Three particles on a line with contact forces, of masses 2, 3 and 3

In the 1D continuum (ħ = 1), three particles with masses 2, 3 and 3 have
H = p₁²/4 + p₂²/6 + p₃²/6 − 6δ(x₁₂) − δ(x₁₃) − 2δ(x₂₃).
E is the bottom of the spectrum at zero total momentum, with no exchange symmetry imposed. Here xᵢⱼ = xᵢ − xⱼ.

Final and intermediate bounds are rounded outwards (lower ones down, upper ones up). Percentage gaps come from the printed bounds.

1. Pairs. If the momentum k is conjugate to a separation x, the lowest level of ak² − gδ(x) is −g²/(4a). A sum of such terms is at least the sum of their minima, and repulsions can be dropped. If each particle splits its kinetic energy equally among its pairs, they get a = 5/24, 5/24, 1/6, and E ≥ −(36/(5/24) + 1/(5/24) + 4/(1/6))/4 = −50.4.

2. Better shares. Each of these momenta is conjugate to its pair's separation, and is squared using p₁ + p₂ + p₃ = 0:
k₁₂ = 5p₁/8 − 3p₂/8, k₁₂² = 5p₁²/8 + 3p₂²/8 − 15p₃²/64
k₁₃ = p₁/4 − 3p₃/4, k₁₃² = p₁²/4 − 3p₂²/16 + 3p₃²/4
k₂₃ = p₂/6 − 5p₃/6, k₂₃² = −5p₁²/36 + p₂²/6 + 5p₃²/6
The kinetic energy is at least 0.403k₁₂² + 0.109k₁₃² + 0.215k₂₃², term by term:
p₁²: (5/8)·0.403 + (1/4)·0.109 − (5/36)·0.215 ≤ 1/4
p₂²: (3/8)·0.403 − (3/16)·0.109 + (1/6)·0.215 ≤ 1/6
p₃²: −(15/64)·0.403 + (3/4)·0.109 + (5/6)·0.215 ≤ 1/6
So E ≥ −(36/0.403 + 1/0.109 + 4/0.215)/4 ≥ −29.28.

3. Local energy. The kinks of ψ = exp(−0.6(12|x₁₂| + 2|x₁₃| + 5|x₂₃|)) cancel every δ. With the particles in a given order, ψ decays along each gap at a rate that sums the coefficients across it. Let Q = Σ (change of rate at a particle)²/(its mass). With rates in units of 0.6, Hψ/ψ = −0.18Q. Up to symmetry the orders are
123: rates 14, 7; Q = 14²/2 + 7²/3 + 7²/3 = 392/3
132: rates 14, 17; Q = 14²/2 + 3²/3 + 17²/3 = 592/3
213: rates 17, 7; Q = 17²/3 + 10²/2 + 7²/3 = 488/3
By Barta's inequality the worst order, 132, gives E ≥ −0.18·(592/3) = −35.52.

4. The same ψ as a trial state. An order's weight is its relative multiplicity (1 unless marked) over the product of its rates:
Σ weights = 1/98 + 1/238 + 1/119 = 19/833 ≤ 0.022810,
Σ weights·Q = (392/3)/98 + (592/3)/238 + (488/3)/119 = 60/17 ≥ 3.5294,
so E ≤ −0.18·3.5294/0.022810 ≤ −27.85.

Result: −29.28 ≤ E ≤ −27.85. Relative to the trial state's total binding, 27.85, the gaps are 81.0% (equal shares), 5.1% (tuned shares) and 27.5% (local energy). Orders equivalent to 132 hold 18.4% of ψ², and those equivalent to 123, with the largest weight, hold 44.7%.

The same argument bounds each pair of fragments. Their largest Q add up to one of these values, each shown for one split:
23 and 1: 5²/3 + 5²/3 = 50/3
13 and 2: 2²/2 + 2²/3 = 10/3
12 and 3: 12²/2 + 12²/3 = 120
So the break-up threshold is at least −0.18·120 = −21.6, and the cluster is bound by at least 6.25.

Second case. Three particles with masses 3, 2 and 3 have
H = p₁²/6 + p₂²/4 + p₃²/6 − δ(x₁₂) − 3δ(x₁₃) − 3δ(x₂₃).

1. Pairs. If each particle splits its kinetic energy equally among its pairs, they get a = 5/24, 1/6, 5/24, and E ≥ −(1/(5/24) + 9/(1/6) + 9/(5/24))/4 = −25.5.

2. Better shares. Each of these momenta is conjugate to its pair's separation, and is squared using p₁ + p₂ + p₃ = 0:
k₁₂ = 0.4p₁ − 0.6p₂, k₁₂² = 0.4p₁² + 0.6p₂² − 0.24p₃²
k₁₃ = 2p₁/3 − p₃/3, k₁₃² = 2p₁²/3 − 2p₂²/9 + p₃²/3
k₂₃ = 0.7p₂ − 0.3p₃, k₂₃² = −0.21p₁² + 0.7p₂² + 0.3p₃²
The kinetic energy is at least 0.124k₁₂² + 0.282k₁₃² + 0.34k₂₃², term by term:
p₁²: 0.4·0.124 + (2/3)·0.282 − 0.21·0.34 ≤ 1/6
p₂²: 0.6·0.124 − (2/9)·0.282 + 0.7·0.34 ≤ 1/4
p₃²: −0.24·0.124 + (1/3)·0.282 + 0.3·0.34 ≤ 1/6
So E ≥ −(1/0.124 + 9/0.282 + 9/0.34)/4 ≥ −16.62.

3. Local energy. The kinks of ψ = exp(−0.3(4|x₁₂| + 15|x₁₃| + 12|x₂₃|)) cancel every δ. With rates in units of 0.3, Hψ/ψ = −0.045Q. Up to symmetry the orders are
123: rates 19, 27; Q = 19²/3 + 8²/2 + 27²/3 = 1186/3
132: rates 19, 16; Q = 19²/3 + 3²/3 + 16²/2 = 754/3
213: rates 16, 27; Q = 16²/2 + 11²/3 + 27²/3 = 1234/3
By Barta's inequality the worst order, 213, gives E ≥ −0.045·(1234/3) = −18.51.

4. The same ψ as a trial state.
Σ weights = 1/513 + 1/304 + 1/432 = 31/4104 ≤ 0.0075537,
Σ weights·Q = (1186/3)/513 + (754/3)/304 + (1234/3)/432 ≥ 2.5495,
so E ≤ −0.045·2.5495/0.0075537 ≤ −15.18.

Result: −16.62 ≤ E ≤ −15.18. Relative to the trial state's total binding, 15.18, the gaps are 68.0% (equal shares), 9.5% (tuned shares) and 21.9% (local energy). Orders equivalent to 213 hold 30.6% of ψ², and those equivalent to 132, with the largest weight, hold 43.5%.

The same argument bounds each pair of fragments. Their largest Q add up to one of these values, each shown for one split:
23 and 1: 12²/2 + 12²/3 = 120
13 and 2: 15²/3 + 15²/3 = 150
12 and 3: 4²/3 + 4²/2 = 40/3
So the break-up threshold is at least −0.045·150 = −6.75, and the cluster is bound by at least 8.43.

Third case. Three particles with masses 3, 3 and 2 have
H = p₁²/6 + p₂²/6 + p₃²/4 − δ(x₁₂) − 3δ(x₁₃) − 2δ(x₂₃).

1. Pairs. If each particle splits its kinetic energy equally among its pairs, they get a = 1/6, 5/24, 5/24, and E ≥ −(1/(1/6) + 9/(5/24) + 4/(5/24))/4 = −17.1.

2. Better shares. Each of these momenta is conjugate to its pair's separation, and is squared using p₁ + p₂ + p₃ = 0:
k₁₂ = 0.4p₁ − 0.6p₂, k₁₂² = 0.4p₁² + 0.6p₂² − 0.24p₃²
k₁₃ = p₁/2 − p₃/2, k₁₃² = p₁²/2 − p₂²/4 + p₃²/2
k₂₃ = 0.6p₂ − 0.4p₃, k₂₃² = −0.24p₁² + 0.6p₂² + 0.4p₃²
The kinetic energy is at least 0.146k₁₂² + 0.349k₁₃² + 0.276k₂₃², term by term:
p₁²: 0.4·0.146 + (1/2)·0.349 − 0.24·0.276 ≤ 1/6
p₂²: 0.6·0.146 − (1/4)·0.349 + 0.6·0.276 ≤ 1/6
p₃²: −0.24·0.146 + (1/2)·0.349 + 0.4·0.276 ≤ 1/4
So E ≥ −(1/0.146 + 9/0.349 + 4/0.276)/4 ≥ −11.79.

3. Local energy. The kinks of ψ = exp(−0.3(5|x₁₂| + 12|x₁₃| + 8|x₂₃|)) cancel every δ. With rates in units of 0.3, Hψ/ψ = −0.045Q. Up to symmetry the orders are
123: rates 17, 20; Q = 17²/3 + 3²/3 + 20²/2 = 898/3
132: rates 17, 13; Q = 17²/3 + 4²/2 + 13²/3 = 482/3
213: rates 13, 20; Q = 13²/3 + 7²/3 + 20²/2 = 818/3
By Barta's inequality the worst order, 123, gives E ≥ −0.045·(898/3) = −13.47.

4. The same ψ as a trial state.
Σ weights = 1/340 + 1/221 + 1/260 = 5/442 ≤ 0.011313,
Σ weights·Q = (898/3)/340 + (482/3)/221 + (818/3)/260 = 587/221 ≥ 2.6561,
so E ≤ −0.045·2.6561/0.011313 ≤ −10.56.

Result: −11.79 ≤ E ≤ −10.56. Relative to the trial state's total binding, 10.56, the gaps are 61.9% (equal shares), 11.6% (tuned shares) and 27.6% (local energy). Orders equivalent to 123 hold 26.0% of ψ², and those equivalent to 132, with the largest weight, hold 40.0%.

The same argument bounds each pair of fragments. Their largest Q add up to one of these values, each shown for one split:
23 and 1: 8²/3 + 8²/2 = 160/3
13 and 2: 12²/3 + 12²/2 = 120
12 and 3: 5²/3 + 5²/3 = 50/3
So the break-up threshold is at least −0.045·120 = −5.4, and the cluster is bound by at least 5.16.